A lower bound worked in full for FClN⁺, (4e, 3o)

The model geometry is Cs, with these bond lengths in Å: N–Cl 1.43; Cl–F 1.64. Angle: F–Cl–N 119°. H is the Coulomb Hamiltonian of 4 electrons in the 3 natural orbitals of a ¹A′ CASSCF/def2-SVP solution, with 14 inner orbitals (12 a′, 2 a″) kept full.

Orbitals (Cs labels; main atomic weights):
1 (a″): π(N–Cl); Cl 3p 73%, N 2p 23%
2 (a′): on N; N 2s 73%, N 2p 26%
3 (a″): π*(N–Cl); N 2p 77%, Cl 3p 21%

With E_pq = Σ_σ a†_pσ a_qσ, and leaving out the constant energy of the nuclei and inner orbitals, H = Σ h_pq E_pq + ½ Σ (pq|rs)(E_pq E_rs − δ_qr E_ps). The integrals below, rounded to whole millihartrees (mEh), define this finite model, whose lower bounds say nothing about the continuum. Those not related to them by permutation symmetry are zero.
h₁₁ = −2161, h₂₂ = −2570, h₃₃ = −2140, h₁₃ = −220
(11|11) = 493, (22|22) = 756, (33|33) = 618, (11|22) = 368, (11|33) = 438, (22|33) = 616
(12|12) = 21, (13|13) = 112, (23|23) = 108
(11|13) = −35, (12|23) = 42, (13|22) = 155, (13|33) = 114

Enclose its lowest singlet energy E by a trial state and a certificate short enough to check.

Energy bounds are rounded outwards (lower ones down, upper ones up), and floors on eigenvalues are rounded down. Gaps come from the printed energies.

The determinant Φ with occupations |220⟩ has E₀ = 2h₁₁ + 2h₂₂ + (11|11) + (22|22) + 4(11|22) − 2(12|12) = −6783. These orthogonal functions have its spin:
E₃₂²Φ/2, with coupling to Φ (23|23) = 108, lies −2h₂₂ + 2h₃₃ − (22|22) + (33|33) − 4(11|22) + 4(11|33) + 2(12|12) − 2(13|13) = 820 above it
E₃₁²Φ/2, with coupling to Φ (13|13) = 112, lies −2h₁₁ + 2h₃₃ − (11|11) + (33|33) − 4(11|22) + 4(22|33) + 2(12|12) − 2(23|23) = 985 above it
On Φ and these, H − E₀ has the lower triangle [0; 108, 820; 112, 21, 985]. The coefficients 1, −0.13, −0.11 give E ≤ −6783 − 26.3429/1.029 ≤ −6808.60. Full CI, which is numerically exact, gives E ≤ −6808.626, so the correlation energy E₀ − E is 25.626 mEh.

On 4 electrons, H is a sum over pairs of K = (h + h′)/3 + v, where h and h′ act on the pair's two electrons and v is their repulsion. A singlet has on average 3 singlet and 3 triplet pairs. Each costs at least K's lowest eigenvalue for its spin (the D condition). The normalized pair 11 has 2×(−2161)/3 + 493 = −947.7, and 12 has (−2161 − 2570)/3 + 368 ± 21. Here are K's blocks, as rounded lower triangles, each with a floor on its eigenvalues that was proved by exact elimination.
Singlet 11, 13, 22, 33: [−947.7; −153.2, −883.7; 21.0, 59.4, −957.3; 112.0, 57.5, 108.0, −808.7] ≥ −1121.8
Singlet 12, 23: [−1188.0; 123.7, −846.0] ≥ −1228.1
Triplet 12, 23: [−1230.0; −39.7, −1062.0] ≥ −1239.0
Triplet 13: at least −1107.7
So E ≥ −3×1228.1 − 3×1239.0 = −7401.3, a gap of 2313% of the correlation energy.

Holes give the Q condition. The full shell has the Fock elements F₁₁ = −2161 + 493 + 2×368 − 21 + 2×438 − 112 = −189, F₂₂ = −2570 + 756 + 2×368 − 21 + 2×616 − 108 = 25, F₃₃ = −2140 + 618 + 2×438 − 112 + 2×616 − 108 = 366 and F₁₃ = 127, and the energy tr(h + F) = −6669. Its 2 holes have −F for h and the same repulsion, and form one singlet pair.
Singlet 11, 13, 22, 33: [871.00; −229.10, 373.00; 21.00, 59.40, 706.00; 112.00, −18.38, 108.00, −114.00] ≥ −139.63
Singlet 12, 23: [553.00; 70.00, 333.00] ≥ 312.61
So E ≥ −6669 − 139.63 = −6808.63, which is exact but for rounding, since any state of one pair is allowed.